Temple's bound for an electron and 3 charges in a line

Centres 1–3, of charges −0.5, 3, −0.5, are fixed on the z axis at −4, 0 and 4. An electron in ℝ³, at distances r₁, r₂, r₃ from them, has H = −½Δ + 0.5/r₁ − 3/r₂ + 0.5/r₃ in atomic units. We enclose its ground energy E from a trial function's mean ⟨H⟩ and variance σ².

Bounds are rounded outwards (lower ones down, upper ones up), and gaps come from the printed numbers. Each basis's ⟨H⟩ and Eckart's numerator are rounded up, and ρ and Eckart's denominator down.

The point group D∞h makes the sites within {1,3} equivalent. The distances, which the sums use unrounded, are
site | to 1 | to 2 | to 3 | others' charge/distance, summed | ⟨H⟩ in its 1s orbital
1 | 0 | 4 | 8 | 0.688 | –
2 | 4 | 0 | 4 | −0.250 | −4.25

The ground state has no node, so the group leaves it unchanged, and all trial functions below are invariant too. If ρ is at most the next level of that symmetry, then ⟨(H−E)(H−ρ)⟩ ≥ 0, so E ≥ ⟨H⟩ − σ²/(ρ − ⟨H⟩) once ⟨H⟩ < ρ. Birman–Schwinger with N Sturmian shells on each of the 3 sites and a bounded tail certifies these floors under the first three such levels:
N | lowest | second | third | time
2 | −4.50 | −1.11 | −0.501 | 8 ms
4 | −4.50 | −0.945 | −0.370 | 9 ms
6 | −4.49 | −0.920 | −0.333 | 10 ms
8 | −4.41 | −0.916 | −0.327 | 10 ms
12 | −4.32 | −0.904 | −0.326 | 30 ms
20 | −4.273 | −0.8898 | −0.3220 | 0.2 s
So take ρ = −0.89.

As a first trial function u, add up
2e^(−0.8r₂²) + 10e^(−4r₂²) + 8e^(−25r₂²).
With T = −½Δ and V = T − H, normalized u has ⟨T⟩ = 4.67, ⟨V⟩ = 8.87, ‖Tu‖² = 77.6, 2⟨Tu,Vu⟩ = 192.4 and ⟨V²⟩ = 152.9. So ⟨H⟩ is in [−4.20, −4.19] and σ² = ‖Hu‖² − ⟨H⟩² ≈ 77.6 − 192.4 + 152.9 − 17.6, from unrounded integrals, is at most 20.6, which gives E ≥ −4.20 − 20.6/3.3 ≥ −10.5.

Now give each site Gaussians with exponents 0.2×2.5ʲ, j = 0–31 for s, 1–10 for p, 1–6 for d and 2–4 for f, and keep their combinations of that symmetry; the interval integrals take 0.7 s. Temple uses the Ritz vector, and Lehmann's bound is Temple's maximized over the basis, which grows in j or in angular momentum, whichever gives the smaller σ². The split is the percentage of σ² within 0.04 of a site, from 0.04 to 0.4, and beyond 0.4 (uncertified).
basis | size | ⟨H⟩ | σ² ≤ | split | Temple | Lehmann | its gap/(−E)
s, j≤3 | 8 | −3.814 | 20.0 | 38/54/8 | −10.66 | −4.41 | 14%
s, j≤6 | 14 | −4.236 | 15.2 | 87/13/<1 | −8.78 | −4.40 | 3.9%
s, j≤10 | 22 | −4.249 | 3.06 | 99/1/<1 | −5.16 | −4.38 | 3.1%
s, j≤15 | 32 | −4.2499 | 0.320 | 100/<1/<1 | −4.346 | −4.308 | 1.4%
s, j≤20 | 42 | −4.24999 | 0.0328 | 99/<1/1 | −4.2598 | −4.2591 | 0.21%
s, j≤25 | 52 | −4.24999 | 0.00355 | 93/1/6 | −4.2511 | −4.2511 | 0.026%
s, j≤31 | 64 | −4.249992 | 0.000475 | 47/8/45 | −4.25014 | −4.25013 | 0.0032%
sp, j≤31 | 74 | −4.249992 | 0.000474 | 47/8/45 | −4.25014 | −4.25013 | 0.0032%
spd, j≤31 | 86 | −4.249995 | 0.000461 | 49/8/43 | −4.25014 | −4.25013 | 0.0032%
spdf, j≤31 | 89 | −4.249995 | 0.000461 | 49/8/43 | −4.25014 | −4.25013 | 0.0032%
In the last row Temple's bound is 0.000461/3.36 ≈ 0.00014 under ⟨H⟩, and beats the Sturmian floor −4.273.

Raising the top exponent from 186265 to 1.8×10⁷ divides σ² by 9.8 and lifts Temple's bound by 0.086, while the unrounded ⟨H⟩ moves by 6×10⁻⁸. In the row s, j≤3, Lehmann's vector cuts Temple's error, measured from −4.249995, 40-fold although only 13% of it is the wanted state; 87% is the last row's second Ritz state, at −0.874.

Leaving out some of the 89 functions moves the two unrounded bounds as follows:
left out | ⟨H⟩ rises by | Lehmann falls by
j>10 | 6.1×10⁻⁵ | 0.12
exponents up to 0.5 | 0.0051 | 0.00094
p | 1.8×10⁻⁸ | 7.6×10⁻⁸
d | 2.5×10⁻⁶ | 1.7×10⁻⁶
f | 6.0×10⁻⁸ | 4.9×10⁻⁸
those on {1,3} | 2.1×10⁻⁷ | 2.2×10⁻⁷
those on {2} | 4.0 | no bound is left

With ρ = −1.11 from N = 2, Temple's last gap would be 0.00015 in place of 0.00014. Lehmann's method with two levels under ρ = −0.322 gives E ≥ −4.25011. Its floor for the second level of this symmetry, with the second Ritz value, puts that level in [−0.8787, −0.8735], which is [3.3712, 3.3767] above E. By Eckart's inequality, at most (⟨H⟩ − E)/(ρ − E) ≤ 0.00012/3.36 ≤ 3.6×10⁻⁵ of the last Ritz vector's squared norm lies outside the true state. Altogether −4.25011 ≤ E ≤ −4.249995.